The band edge of a layered potential

(a) A particle on the line has H = −d²/dx² + V (ħ²/2m = 1). V is periodic, and each period has layers of widths w = (1, 1/2, 1/4) and heights h = (0, 4, 8). Enclose the bottom E₀ of the spectrum.
(b) As in (a), with h = (0, 6, 8).
(c) As in (a), with h = (0, 10, 8).

Bounds are rounded outwards (lower ones down, upper ones up), the free gap is rounded down, and the rank-one test's sum is rounded up. Percentages come from the rounded numbers as printed.

(a) The bottom belongs to a periodic function, and H ≥ V + W′ − W² for any W. The mean of V is μ = (2 + 2)/(7/4) = 16/7, an upper bound. With W′ = μ − V, W passes the interfaces at 0, 16/7, 10/7, 0 plus a constant, so centring it gives E₀ ≥ 16/7 − (8/7)² = 48/49 > 0.9795.

On one period −d²/dx² ≥ Δ(1 − |1⟩⟨1|), with Δ ≤ 4π²/(Σw)², the free gap, and |1⟩ the normalized constant. By Cauchy–Schwarz, H ≥ E if E < Δ and Σw/(h + Δ − E) ≤ Σw/Δ. Here 64π²/49 > 25/2 = Δ, and E = 17/10 passes the rank-one test: 5/54 + 5/148 + 5/376 ≤ 0.13968 ≤ 7/50. So E₀ ≥ 17/10 = 1.7.

For an upper bound let g be periodic with mean zero and g″ = V − μ, so that ∫Vg = −∫g′². At depth t in each layer, the first-order correction is
  g = −1/8 + 9t/7 − 8t²/7: ∫g′² = 67/147, ∫g² = 1303/47040
  g = 1/56 − t + 6t²/7: ∫g′² = 19/98, ∫g² = 221/13440
  g = −15/56 − t/7 + 20t²/7: ∫g′² = 73/588, ∫g² = 499/37632
In all ∫g′² = 65/84, ∫g² = 1543/26880 and ∫(V − μ)g² = 239/5880. So 1 + g gives E₀ ≤ 16/7 + (−65/84 + 239/5880)/(7/4 + 1543/26880) < 1.8801.

So 1.7000 ≤ E₀ ≤ 1.8801, a gap of 44% of the depth below V's mean (0.410). Numerically (uncertified) E₀ ≈ 1.87602. On the same scale the lower bounds 0.9795 and 1.7000 miss it by 219% and 43%, and the upper bounds 2.2858 and 1.8801 by 100% and 1.0%.

(b) The mean of V is μ = (3 + 2)/(7/4) = 20/7, an upper bound. With W′ = μ − V, W passes the interfaces at 0, 20/7, 9/7, 0 plus a constant, so centring it gives E₀ ≥ 20/7 − (10/7)² = 40/49 > 0.8163.

Here 64π²/49 > 25/2 = Δ, and E = 33/16 passes the rank-one test: 16/167 + 8/263 + 4/295 ≤ 0.13979 ≤ 7/50. So E₀ ≥ 33/16 = 2.0625.

At depth t in each layer, the first-order correction is
  g = −11/112 + 3t/2 − 10t²/7: ∫g′² = 403/588, ∫g² = 229/5376
  g = −3/112 − 19t/14 + 11t²/7: ∫g′² = 313/1176, ∫g² = 11843/376320
  g = −5/16 + 3t/14 + 18t²/7: ∫g′² = 171/784, ∫g² = 3629/250880
In all ∫g′² = 131/112, ∫g² = 3173/35840 and ∫(V − μ)g² = 809/15680. So 1 + g gives E₀ ≤ 20/7 + (−131/112 + 809/15680)/(7/4 + 3173/35840) < 2.2491.

So 2.0625 ≤ E₀ ≤ 2.2491, a gap of 30% of the depth below V's mean (0.614). Numerically (uncertified) E₀ ≈ 2.24295. On the same scale the lower bounds 0.8163 and 2.0625 miss it by 232% and 29%, and the upper bounds 2.8572 and 2.2491 by 100% and 1.0%.

(c) The mean of V is μ = (5 + 2)/(7/4) = 4, an upper bound. With W′ = μ − V, W passes the interfaces at 0, 4, 1, 0 plus a constant, so centring it gives E₀ ≥ 4 − 2² = 0, no better than min V.

Here 64π²/49 > 25/2 = Δ, and E = 31/12 passes the rank-one test: 12/119 + 6/239 + 3/215 ≤ 0.1399 ≤ 7/50. So E₀ ≥ 31/12 > 2.5833.

At depth t in each layer, the first-order correction is
  g = −5/112 + 27t/14 − 2t²: ∫g′² = 787/588, ∫g² = 2329/26880
  g = −13/112 − 29t/14 + 3t²: ∫g′² = 211/392, ∫g² = 4229/53760
  g = −45/112 + 13t/14 + 2t²: ∫g′² = 1249/2352, ∫g² = 1889/107520
In all ∫g′² = 809/336, ∫g² = 2809/15360 and ∫(V − μ)g² = 263/1344. So 1 + (4/5)g gives E₀ ≤ 4 + (−809/350 + 263/2100)/(7/4 + 2809/24000) < 2.8291.

So 2.5833 ≤ E₀ ≤ 2.8291, a gap of 21% of the depth below V's mean (1.18). Numerically (uncertified) E₀ ≈ 2.81995. On the same scale the lower bounds 0.0000 and 2.5833 miss it by 239% and 20%, and the upper bounds 4.0000 and 2.8291 by 100% and 0.78%.